A sum of squares for free fermions on an infinite zigzag ladder

The c are fermion operators, and n = c†c. The number of particles is free. H is the sum of h over all shifts of the site numbers by multiples of 2. Enclose the ground-state energy per cell, e₀, for
  (a) h = n₁ − n₂ + (c†₁c₂ − c†₁c₃ − 2c†₂c₃ − c†₂c₄ + h.c.)
  (b) h = −n₁ − n₂ − (2c†₁c₂ − 2c†₁c₃ + c†₂c₃ − 2c†₂c₄ + h.c.)

Bounds are rounded outwards (lower ones down, upper ones up). Percentages come from the rounded numbers as printed.

(a) The aim is to write the energy as a constant plus squares A†A, whose means cannot be negative. H is unchanged by complex conjugation and shifts. Average the ground state over the group that these generate, and write ≃ between operators that then have equal means. Then h ≃ n₁ − n₂ + 2c†₁c₂ − 2c†₁c₃ − 4c†₂c₃ − 2c†₂c₄. Take
  A₁ = 4c₂ − 8c₃ − 6c₄ + 6c₅ + c₆
    A₁†A₁ = 16n₂ + 64n₃ + 36n₄ + 36n₅ + n₆ − (32c†₂c₃ + 24c†₂c₄ − 24c†₂c₅ − 4c†₂c₆ − 48c†₃c₄ + 48c†₃c₅ + 8c†₃c₆ + 36c†₄c₅ + 6c†₄c₆ − 6c†₅c₆ + h.c.) ≃ 100n₁ + 53n₂ + 108c†₁c₂ − 96c†₁c₃ − 16c†₁c₄ − 136c†₂c₃ − 60c†₂c₄ + 48c†₂c₅ + 8c†₂c₆
  A₂ = c†₁ − 8c†₂ − 4c†₃ − 4c†₄ − 4c†₅ + c†₆
    A₂†A₂ = 114 − n₁ − 64n₂ − 16n₃ − 16n₄ − 16n₅ − n₆ + (8c†₁c₂ + 4c†₁c₃ + 4c†₁c₄ + 4c†₁c₅ − c†₁c₆ − 32c†₂c₃ − 32c†₂c₄ − 32c†₂c₅ + 8c†₂c₆ − 16c†₃c₄ − 16c†₃c₅ + 4c†₃c₆ − 16c†₄c₅ + 4c†₄c₆ + 4c†₅c₆ + h.c.) ≃ 114 − 33n₁ − 81n₂ − 8c†₁c₂ − 24c†₁c₃ + 16c†₁c₄ + 8c†₁c₅ − 2c†₁c₆ − 96c†₂c₃ − 56c†₂c₄ − 64c†₂c₅ + 16c†₂c₆
  A₃ = c†₁ − 4c†₂ + 2c†₅ − 3c†₆
    A₃†A₃ = 30 − n₁ − 16n₂ − 4n₅ − 9n₆ + (4c†₁c₂ − 2c†₁c₅ + 3c†₁c₆ + 8c†₂c₅ − 12c†₂c₆ + 6c†₅c₆ + h.c.) ≃ 30 − 5n₁ − 25n₂ + 20c†₁c₂ − 4c†₁c₅ + 6c†₁c₆ + 16c†₂c₅ − 24c†₂c₆
Let W = A₁†A₁ + A₂†A₂ + A₃†A₃, and compare it with the energy term by term:
operator | coefficient in W | in 60h
c†₁c₂ | 108 − 8 + 20 = 120 | 120
c†₁c₃ | −96 − 24 = −120 | −120
c†₂c₃ | −136 − 96 = −232 | −240
c†₂c₄ | −60 − 56 = −116 | −120
n₁ | 100 − 33 − 5 = 62 | 60
n₂ | 53 − 81 − 25 = −53 | −60
c†₂c₅ | 48 − 64 + 16 = 0 | 0
c†₂c₆ | 8 + 16 − 24 = 0 | 0
c†₁c₄ | −16 + 16 = 0 | 0
c†₁c₅ | 8 − 4 = 4 | 0
c†₁c₆ | −2 + 6 = 4 | 0
1 | 114 + 30 = 144 | 0
So 60h ≃ W − 144 − 2n₁ − 7n₂ − 4c†₁c₅ − 4c†₁c₆ − 8c†₂c₃ − 4c†₂c₄. As ⟨W⟩ ≥ 0 and products of n's have means in [0, 1] and the other terms in [−½, ½], e₀ ≥ (−144 − 2 − 7 − 2 − 2 − 4 − 2)/60 = −163/60 ≥ −2.7167.

For an upper bound, take the state (unnormalized; a ket lists its sites' occupations, and its own creation operators stand in the order of those sites), repeated every four sites:
  2|1100⟩ − 7|1010⟩ − 4|1001⟩ − 5|0110⟩ − 3|0101⟩ + |0011⟩ on sites 2, 3, 4 and 5, with ⟨c†₂c₃⟩ = 47/104, ⟨c†₂c₄⟩ = 3/52, ⟨n₅⟩ = 1/4, ⟨n₂⟩ = 69/104, ⟨c†₃c₄⟩ = −17/104, ⟨c†₃c₅⟩ = −3/104, ⟨c†₄c₅⟩ = 43/104, ⟨n₃⟩ = 19/52, ⟨n₄⟩ = 75/104
The blocks are created one after another. Between two of them, hopping has mean 0, and densities are independent. For two cells, this gives −4·(47/104) − 2·(3/52) + 2·(−17/104) − 2·(−3/104) − 4·(43/104) = −50/13 from the hopping and 1/4 − 69/104 + 19/52 − 75/104 = −10/13 from the site terms. So per cell ⟨h⟩ = −30/13 ≤ −2.3076.

Hence −2.7167 ≤ e₀ ≤ −2.3076, a gap of 21% of the energy that the trial state gains by hopping (1.923 per cell). A ring of 12 sites gives −2.470 (uncertified).

(b) Average as before. Then h ≃ −n₁ − n₂ − 4c†₁c₂ + 4c†₁c₃ − 2c†₂c₃ + 4c†₂c₄. Take
  A₁ = c₁ − 2c₂ + 3c₃ − 3c₄ + 2c₅ − c₆
    A₁†A₁ = n₁ + 4n₂ + 9n₃ + 9n₄ + 4n₅ + n₆ − (2c†₁c₂ − 3c†₁c₃ + 3c†₁c₄ − 2c†₁c₅ + c†₁c₆ + 6c†₂c₃ − 6c†₂c₄ + 4c†₂c₅ − 2c†₂c₆ + 9c†₃c₄ − 6c†₃c₅ + 3c†₃c₆ + 6c†₄c₅ − 3c†₄c₆ + 2c†₅c₆ + h.c.) ≃ 14n₁ + 14n₂ − 26c†₁c₂ + 18c†₁c₃ − 12c†₁c₄ + 4c†₁c₅ − 2c†₁c₆ − 24c†₂c₃ + 18c†₂c₄ − 8c†₂c₅ + 4c†₂c₆
  A₂ = 6c†₁ + 6c†₂ − 5c†₃ − 6c†₄
    A₂†A₂ = 133 − 36n₁ − 36n₂ − 25n₃ − 36n₄ − (36c†₁c₂ − 30c†₁c₃ − 36c†₁c₄ − 30c†₂c₃ − 36c†₂c₄ + 30c†₃c₄ + h.c.) ≃ 133 − 61n₁ − 72n₂ − 132c†₁c₂ + 60c†₁c₃ + 72c†₁c₄ + 60c†₂c₃ + 72c†₂c₄
  A₃ = 2c†₁ − 4c†₂ − 4c†₃ + 3c†₄ + 4c†₅ − 2c†₆
    A₃†A₃ = 65 − 4n₁ − 16n₂ − 16n₃ − 9n₄ − 16n₅ − 4n₆ + (8c†₁c₂ + 8c†₁c₃ − 6c†₁c₄ − 8c†₁c₅ + 4c†₁c₆ − 16c†₂c₃ + 12c†₂c₄ + 16c†₂c₅ − 8c†₂c₆ + 12c†₃c₄ + 16c†₃c₅ − 8c†₃c₆ − 12c†₄c₅ + 6c†₄c₆ + 8c†₅c₆ + h.c.) ≃ 65 − 36n₁ − 29n₂ + 56c†₁c₂ + 48c†₁c₃ − 28c†₁c₄ − 16c†₁c₅ + 8c†₁c₆ − 56c†₂c₃ + 36c†₂c₄ + 32c†₂c₅ − 16c†₂c₆
Let W = 4A₁†A₁ + A₂†A₂ + A₃†A₃:
operator | in W | in 45h
c†₁c₂ | 4·(−26) − 132 + 56 = −180 | −180
c†₁c₃ | 4·18 + 60 + 48 = 180 | 180
c†₂c₃ | 4·(−24) + 60 − 56 = −92 | −90
c†₂c₄ | 4·18 + 72 + 36 = 180 | 180
n₁ | 4·14 − 61 − 36 = −41 | −45
n₂ | 4·14 − 72 − 29 = −45 | −45
c†₁c₄ | 4·(−12) + 72 − 28 = −4 | 0
c†₁c₅ | 4·4 − 16 = 0 | 0
c†₁c₆ | 4·(−2) + 8 = 0 | 0
c†₂c₅ | 4·(−8) + 32 = 0 | 0
c†₂c₆ | 4·4 − 16 = 0 | 0
1 | 133 + 65 = 198 | 0
So 45h ≃ W − 198 − 4n₁ + 4c†₁c₄ + 2c†₂c₃. Thus e₀ ≥ (−198 − 4 − 2 − 1)/45 = −41/9 ≥ −4.5556.

For an upper bound, take the state, repeated every four sites:
  6|1110⟩ + 7|1101⟩ + 7|1011⟩ + 6|0111⟩ on sites 3, 4, 5 and 6, with ⟨c†₅c₆⟩ = ⟨c†₃c₄⟩ = 21/85, ⟨n₅⟩ = ⟨n₄⟩ = 121/170, ⟨n₆⟩ = ⟨n₃⟩ = 67/85, ⟨c†₃c₅⟩ = ⟨c†₄c₆⟩ = −21/85, ⟨c†₄c₅⟩ = 49/170
For two cells, this gives −8·(21/85) + 8·(−21/85) − 2·(49/170) = −77/17 from the hopping and −2·(121/170) − 2·(67/85) = −3 from the site terms. So per cell ⟨h⟩ = −64/17 ≤ −3.7647.

Hence −4.5556 ≤ e₀ ≤ −3.7647, a gap of 35% of the energy that the trial state gains by hopping (2.265 per cell). A ring of 12 sites gives −4.215.